What does it cost to align the spins of Er⁴³⁺?

Er⁴³⁺ (manganese-like erbium) has 25 electrons and a fixed nucleus, with H = Σᵢ(−½∇ᵢ² − 68/rᵢ) + W (continuum, nonrelativistic, atomic units), where W sums 1/rᵢⱼ over 300 pairs. Bound the lowest energy E(S) at total spin S = 1/2, 5/2, 9/2, 11/2, 15/2, 19/2, 23/2 and 25/2, and compare it with the ground state's, E₀.

Bounds, including those on the percentage cost of full polarization, are rounded outwards (lower ones down, upper ones up). Gaps and percentages come from the printed numbers.

The Hartree–Fock determinant [Ar] 3d⁷ ⁴F gives E₀ ≤ −11136. A multiplet of spin S or more has a component with 25/2 + S electrons up and 25/2 − S down, which fill levels separately. Without W, shell n holds n² of each at −2312/n²:

S | up, by shell | down, by shell | Σ 1/(2n²) | E(S) ≥
1/2 | 1 + 4 + 8 | 1 + 4 + 7 | 17/6 | −13102
5/2 | 1 + 4 + 9 + 1 | 1 + 4 + 5 | 809/288 | −12989
9/2 | 1 + 4 + 9 + 3 | 1 + 4 + 3 | 265/96 | −12765
11/2 | 1 + 4 + 9 + 4 | 1 + 4 + 2 | 197/72 | −12652
15/2 | 1 + 4 + 9 + 6 | 1 + 4 | 43/16 | −12427
19/2 | 1 + 4 + 9 + 8 | 1 + 2 | 5/2 | −11560
23/2 | 1 + 4 + 9 + 10 | 1 | 37/16 | −10693
25/2 | 1 + 4 + 9 + 11 | 0 | 59/32 | −8526

This already excludes S ≥ 23/2 for the ground state. Smearing the 25 electrons to Gaussians of width s lowers their repulsion, and their difference from a screening charge (charges q shaped like exp(−r²/a²)) has a positive Coulomb energy. Dropping that square gives Onsager's inequality W ≥ Σᵢu(rᵢ) − D, with u(r) = maxₛ[Σq erf(r/√(a² + s²))/r − 1/(√(2π)s)] and D = ΣΣqq′/√(π(a² + a′²)). That leaves independent electrons, whose lowest levels we add up. In −½∇² − 68/r + u with no condition on the spin, (q, a) = (1.9, 0.023), (6.9, 0.068), (16.1, 0.19) gives D ≤ 1893.79 and, per electron, the lower bounds 1s² −2071.73, 2s² −407.49, 2p⁶ −394.85, 3s² −148.39, 3p⁶ −142.80, 3d⁷ −132.62, so E₀ ≥ −9409.46 − 1893.79 ≥ −11304.

Refitting the screening for each S, and taking a determinant of that spin, brackets each excitation energy:

S | determinant | E(S) ≤ | E(S) ≥ | E(S) − E₀
1/2 | [Ar] 3d⁷ | −11135 | −11304 | 0 to 169
5/2 | [Ar] 3d⁶ 4s | −11081 | −11246 | 0 to 223
9/2 | [Ne] 3s² 3p⁵ 3d⁵ 4s 4p² | −10955 | −11113 | 23 to 349
11/2 | [Ne] 3s² 3p⁴ 3d⁵ 4s 4p³ | −10886 | −11040 | 96 to 418
15/2 | [Ne] 3s 3p³ 3d⁵ 4s 4p³ 4d² | −10734 | −10879 | 257 to 570
19/2 | 1s² 2s² 2p⁴ 3s 3p³ 3d⁵ 4s 4p³ 4d⁴ | −10071 | −10196 | 940 to 1233
23/2 | 1s² 2s 2p³ 3s 3p³ 3d⁵ 4s 4p³ 4d⁵ 4f | −9374 | −9477 | 1659 to 1930
25/2 | 1s 2s 2p³ 3s 3p³ 3d⁵ 4s 4p³ 4d⁵ 4f² | −7329 | −7408 | 3728 to 3975

Here are the certificates for four of these rows. For S = 5/2, (q, a) = (1.6, 0.021), (6, 0.061), (12.3, 0.16), (5.1, 0.29) and D ≤ 1850.82 (the unrounded sum of self-energies near 48.6, 235, 377, 35.8 and cross terms near 168, 138, 31.7, 486, 117, 214). For S = 9/2, (q, a) = (1.6, 0.021), (5.7, 0.06), (10.7, 0.15), (6.9, 0.32) and D ≤ 1754.81 (the unrounded sum of self-energies near 48.6, 216, 304, 59.4 and cross terms near 162, 128, 38.8, 426, 136, 236). For S = 19/2, (q, a) = (1.7, 0.022), (4.2, 0.061), (8.7, 0.14), (10.4, 0.36) and D ≤ 1469.93 (the unrounded sum of self-energies near 52.4, 115, 216, 120 and cross terms near 124, 118, 55.3, 270, 135, 264). For S = 25/2, (q, a) = (1, 0.029), (3.2, 0.068), (7.9, 0.15), (12.9, 0.35) and D ≤ 1183.97 (the unrounded sum of self-energies near 13.8, 60.1, 166, 190 and cross terms near 48.8, 58.3, 41.4, 173, 131, 302). Lower bounds on the filled levels:

subshell | S = 5/2 | S = 9/2 | S = 19/2 | S = 25/2
1s | 1↑ 1↓ −2073.58 | 1↑ 1↓ −2079.14 | 1↑ 1↓ −2105.68 | 1↑ −2154.22
2s | 1↑ 1↓ −409.61 | 1↑ 1↓ −414.50 | 1↑ 1↓ −431.13 | 1↑ −451.55
2p | 3↑ 3↓ −397.01 | 3↑ 3↓ −402.10 | 3↑ 1↓ −420.61 | 3↑ −444.86
3s | 1↑ 1↓ −149.74 | 1↑ 1↓ −152.67 | 1↑ −160.03 | 1↑ −166.71
3p | 3↑ 3↓ −144.22 | 3↑ 2↓ −147.31 | 3↑ −155.34 | 3↑ −163.01
3d | 5↑ 1↓ −134.23 | 5↑ −137.76 | 5↑ −147.04 | 5↑ −155.72
4s | 1↑ −76.05 | 1↑ −77.24 | 1↑ −79.87 | 1↑ −82.06
4p | empty | 2↑ −74.85 | 3↑ −77.68 | 3↑ −80.15
4d | empty | empty | 4↑ −73.92 | 5↑ −76.53
4f | empty | empty | empty | 2↑ −71.79

So E(5/2) ≥ −9394.67 − 1850.82 ≥ −11246, E(9/2) ≥ −9357.51 − 1754.81 ≥ −11113, E(19/2) ≥ −8725.90 − 1469.93 ≥ −10196 and E(25/2) ≥ −6223.43 − 1183.97 ≥ −7408. As −11113 > −11136, every ground state of Er⁴³⁺ has S ≤ 7/2. S = 5/2 is not excluded: its determinant is 55 above the best one, but its gap is 165. Between neighbouring rows the bounds prove E(11/2) < E(15/2), E(15/2) < E(19/2), E(19/2) < E(23/2) and E(23/2) < E(25/2).

Each gap, split by evaluating the steps in the determinant, against its exchange energy X (uncertified):

S | gap | smearing loss | dropped square | the rest | X | gap/X
1/2 | 169 | 76 | 91 | 2 | 184 | 0.92
5/2 | 165 | 74 | 89 | 2 | 181 | 0.91
9/2 | 158 | 70 | 86 | 2 | 177 | 0.89
11/2 | 154 | 68 | 84 | 2 | 176 | 0.88
15/2 | 145 | 64 | 80 | 1 | 176 | 0.82
19/2 | 125 | 54 | 69 | 2 | 164 | 0.76
23/2 | 103 | 44 | 58 | 1 | 159 | 0.65
25/2 | 79 | 29 | 48 | 2 | 144 | 0.55

From S = 1/2 to 25/2 the antiparallel pairs, which no Fermi hole keeps apart, go from 156 to 0, and the smearing loss from 41% to 20% of X. Full polarization costs between 33.4% and 35.2% of the total binding energy.